Building Bazley's bound for ¹A₁, ³A₁ and ³B₂ in BH₃⁶⁺ (60° rhombus, R = 1.25 bohr)

Two electrons move in the continuum around fixed nuclei: H(1), B, H(2) and H(3) go round a rhombus of side R, whose angle at H(1) is 60°, where R = 1.25. In atomic units Ĥ = h₁ + h₂ + 1/r₁₂, with h = −∇²/2 − 1/r_H(1) − 5/r_B − 1/r_H(2) − 1/r_H(3). Energies omit the nuclear repulsion, 2·1/1.25 + 3·5/1.25 + 1/2.165 ≈ 14.062. The point group is C2v, with H(1) at (0, 1.08, −0.31), B at (0, 0, 0.31), H(2) at (0, −1.08, −0.31) and H(3) at (0, 0, −0.94). In each of the sectors ¹A₁ (totally symmetric), ³A₁ and ³B₂ (transforming like y), the levels are E₀ ≤ E₁ ≤ …, with each multiplet counted once. Which configurations carry the lower bound on E₀?

Bounds are rounded outwards (lower ones down, upper ones up). Gaps and percentages come from the printed numbers.

The states of h below −1.47 are counted by the eigenvalues above 1 of its Birman–Schwinger kernel. Expanding that in 2024 Sturmians, with a bound on the rest, shows that eigenvalue number 31 is at most 0.957, so there are only 30: 13×a₁ + 7×b₂ + 7×b₁ + 3×a₂. Gaussian orbitals |i⟩ approximate those, and 2×b₂ + 4×a₁ + b₁ more, marked °, allow for correlation. Bounds on their residuals prove h ≥ Σ eᵢ|i⟩⟨i| − 1.47(1 − P), where P projects on all 37. These are the main ones used below, with their radius about the centre of charge, their mean inverse distance from each kind of centre (which shows where they sit) and their e:

orbital | √⟨r²⟩ | ⟨1/r_H(1)⟩ | ⟨1/r_B⟩ | ⟨1/r_H(3)⟩ | e
1a₁ | 0.461 | 0.80 | 5.00 | 0.81 | −14.908
2a₁ | 0.952 | 0.96 | 1.27 | 1.40 | −6.230
1b₂ | 1.03 | 1.03 | 1.24 | 0.78 | −5.741
3a₁ | 1.3 | 0.68 | 1.33 | 0.59 | −4.931
4a₁ | 1.4 | 0.81 | 0.83 | 1.20 | −3.708
2b₂ | 1.5 | 0.86 | 0.88 | 0.75 | −3.571
5a₁ | 1.6 | 0.79 | 0.87 | 0.75 | −3.370
6a₁ | 1.9 | 0.56 | 0.68 | 0.66 | −2.992
3b₂ | 2.1 | 0.59 | 0.69 | 0.50 | −2.869
7a₁ | 2.5 | 0.43 | 0.66 | 0.38 | −2.528
4b₂ | 2.3 | 0.60 | 0.52 | 0.56 | −2.140
9a₁ | 2.9 | 0.44 | 0.49 | 0.62 | −2.027
5b₂ | 2.8 | 0.46 | 0.47 | 0.44 | −1.956
11a₁ | 3.1 | 0.45 | 0.46 | 0.42 | −1.898
7b₂ | 3.6 | 0.37 | 0.42 | 0.33 | −1.702
13a₁ | 4.1 | 0.29 | 0.40 | 0.26 | −1.538
16a₁° | 1.6 | 0.74 | 2.67 | 0.94 | −0.343
9b₂° | 1.6 | 0.75 | 2.13 | 0.68 | −0.209
17a₁° | 1.5 | 0.70 | 4.27 | 0.68 | 0.559

Without repulsion a configuration has its bare energy, the sum of its e. A state with an electron outside P is only known to lie above −14.908 − 1.47 = −16.378, a ceiling on every bound from these orbitals. Bazley's projection restores part of the repulsion: by Cauchy–Schwarz, 1/r₁₂ is at least the operator that is (Q r₁₂ Q)⁻¹ on a set Q of configurations and 0 elsewhere, so that replacement lowers every level. A bound is set either by an eigenvalue of the matrix inside Q or by something left outside. Q starts from the lowest configuration. Each later step adds the lowest one outside if that holds the bound down, and otherwise the one that gains most at that step. The first few give a certificate: with their bare energies D on a diagonal and a rounded matrix M ≥ Q r₁₂ Q, completing squares in D + M⁻¹ − x leaves as many negative ones as there are eigenvalues below x. That is done with the exact M⁻¹ and shown rounded, without terms under 0.0005, and rounding M and x can leave it a little below the table's row for the same configurations. The conclusions use each table's last row, and not these short certificates.

¹A₁ has 17·18/2 (a₁⊗a₁) + 9·10/2 (b₂⊗b₂) + 8·9/2 (b₁⊗b₁) + 3·4/2 (a₂⊗a₂) = 240 configurations. From above, 128 correlated Gaussians give −26.8483, which leaves 2.9677 to recover from bare (1a₁)².

added to Q | its bare energy | bound set by | E₀ ≥ | recovered
(1a₁)² | −14.908 − 14.908 = −29.816 | Q's matrix | −27.534 | 76.9%
1a₁ 3a₁ | −14.908 − 4.931 = −19.839 | Q's matrix | −27.492 | 78.3%
1a₁ 17a₁° | −14.908 + 0.559 = −14.349 | Q's matrix | −27.442 | 80.0%
1a₁ 2a₁ | −14.908 − 6.230 = −21.138 | Q's matrix | −27.407 | 81.2%
1a₁ 7a₁ | −14.908 − 2.528 = −17.436 | Q's matrix | −27.383 | 82.0%
1a₁ 13a₁ | −14.908 − 1.538 = −16.446 | Q's matrix | −27.349 | 83.1%
1a₁ 5a₁ | −14.908 − 3.370 = −18.278 | Q's matrix | −27.332 | 83.7%
all 240 |  | Q's matrix | −27.131 | 90.5%

For the first three, with x = −27.448:

rows of M | rows of M⁻¹, to four decimals | diagonal of D + M⁻¹ − x
0.439  −0.097  −0.082 | 2.3805  0.2535  0.2492 | 0.0125
−0.097  1.073  −0.165 | 0.2535  0.9845  0.1927 | 8.5935
−0.082  −0.165  0.951 | 0.2492  0.1927  1.1064 | 14.2054

The quadratic form is about 14.205(v₃ + 0.018v₁ + 0.014v₂)² + 8.591(v₂ + 0.029v₁)² + 0.0008v₁². Outside Q nothing is below 1a₁ 2a₁ at −21.138, so E₀ ≥ −27.448, against the table's −27.442.

³A₁ has 17·16/2 (a₁⊗a₁) + 9·8/2 (b₂⊗b₂) + 8·7/2 (b₁⊗b₁) + 3·2/2 (a₂⊗a₂) = 203 configurations. From above, 256 correlated Gaussians give −20.1193, which leaves 1.0187 to recover from bare 1a₁ 2a₁.

added to Q | its bare energy | bound set by | E₀ ≥ | recovered
1a₁ 2a₁ | −14.908 − 6.230 = −21.138 | Q's matrix | −20.234 | 88.7%
1a₁ 5a₁ | −14.908 − 3.370 = −18.278 | Q's matrix | −20.213 | 90.8%
1a₁ 6a₁ | −14.908 − 2.992 = −17.900 | Q's matrix | −20.205 | 91.6%
1a₁ 16a₁° | −14.908 − 0.343 = −15.251 | Q's matrix | −20.197 | 92.4%
1a₁ 4a₁ | −14.908 − 3.708 = −18.616 | Q's matrix | −20.190 | 93.1%
1a₁ 9a₁ | −14.908 − 2.027 = −16.935 | Q's matrix | −20.184 | 93.6%
1a₁ 11a₁ | −14.908 − 1.898 = −16.806 | Q's matrix | −20.179 | 94.1%
all 203 |  | Q's matrix | −20.137 | 98.3%

For the first three, with x = −20.206:

rows of M | rows of M⁻¹, to four decimals | diagonal of D + M⁻¹ − x
1.106  −0.231  −0.165 | 0.9414  0.1264  0.0727 | 0.0094
−0.231  1.630  0.158 | 0.1264  0.6355  −0.0427 | 2.5635
−0.165  0.158  1.863 | 0.0727  −0.0427  0.5468 | 2.8528

The quadratic form is about 2.853(v₃ + 0.025v₁ − 0.015v₂)² + 2.563(v₂ + 0.050v₁)² + 0.0012v₁². Outside Q nothing is below 1a₁ 3a₁ at −19.839, so E₀ ≥ −20.206, against the table's −20.205.

³B₂ has 17·9 (a₁⊗b₂) + 8·3 (b₁⊗a₂) = 177 configurations. From above, 256 correlated Gaussians give −19.5705, which leaves 1.0785 to recover from bare 1a₁ 1b₂.

added to Q | its bare energy | bound set by | E₀ ≥ | recovered
1a₁ 1b₂ | −14.908 − 5.741 = −20.649 | Q's matrix | −19.701 | 87.9%
1a₁ 3b₂ | −14.908 − 2.869 = −17.777 | Q's matrix | −19.679 | 89.9%
1a₁ 2b₂ | −14.908 − 3.571 = −18.479 | Q's matrix | −19.662 | 91.5%
1a₁ 9b₂° | −14.908 − 0.209 = −15.117 | Q's matrix | −19.651 | 92.5%
1a₁ 7b₂ | −14.908 − 1.702 = −16.610 | Q's matrix | −19.639 | 93.6%
1b₂ 3a₁ | −5.741 − 4.931 = −10.672 | Q's matrix | −19.633 | 94.2%
1a₁ 5b₂ | −14.908 − 1.956 = −16.864 | Q's matrix | −19.630 | 94.5%
all 177 |  | Q's matrix | −19.594 | 97.8%

For the first three, with x = −19.663:

rows of M | rows of M⁻¹, to four decimals | diagonal of D + M⁻¹ − x
1.056  −0.245  −0.212 | 1.0027  0.1220  0.1364 | 0.0167
−0.245  1.927  0.077 | 0.1220  0.5349  −0.0103 | 2.4209
−0.212  0.077  1.490 | 0.1364  −0.0103  0.6911 | 1.8751

The quadratic form is about 2.421(v₂ + 0.050v₁ − 0.004v₃)² + 1.875(v₃ + 0.073v₁)² + 0.0005v₁². Outside Q nothing is below 1a₁ 4b₂ at −17.048, so E₀ ≥ −19.663, against the table's −19.662.

Taking out of the full Q every configuration with an orbital of one symmetry lowers the bounds by:

orbitals | ¹A₁ | ³A₁ | ³B₂
a₁ | 2.685 (to bare (1a₁)²) | 1.001 (to bare 1a₁ 2a₁) | 1.055 (to bare 1a₁ 1b₂)
b₂ | 0.032 | 0.005 | 1.055 (to bare 1a₁ 1b₂)
b₁ | 0.031 | 0.003 | 0.002
a₂ | under 0.001 | under 0.001 | 0.002

The full bounds took 36 s. In the vector that attains each (uncertified), the slack comes from the projected repulsion and from replacing h by e. Those two parts reach from the unrounded bound up to that vector's own true energy, and so need not add up to the gap to the Gaussians' upper bound. That gap is also given relative to the ionization energy (the ion's ground energy, from a separate trial function, less this level's upper bound: −14.906 + 26.848 = 11.942 for ¹A₁, −14.906 + 20.119 = 5.213 for ³A₁, −14.906 + 19.570 = 4.664 for ³B₂).

sector | leading weights | true − projected repulsion | ⟨h₁ + h₂⟩ − bare | gap
¹A₁ | (1a₁)² 0.993, 1a₁ 2a₁ 0.0020, 1a₁ 3a₁ 0.0018 | 2.8904 − 2.6036 = 0.2868 | 0.0177 | 0.2827 (2.4%)
³A₁ | 1a₁ 2a₁ 0.987, 1a₁ 5a₁ 0.0046, 1a₁ 3a₁ 0.0028 | 0.9766 − 0.9633 = 0.0133 | 0.0100 | 0.0177 (0.34%)
³B₂ | 1a₁ 1b₂ 0.983, 1a₁ 2b₂ 0.0090, 1a₁ 3b₂ 0.0055 | 1.0252 − 1.0074 = 0.0178 | 0.0103 | 0.0235 (0.50%)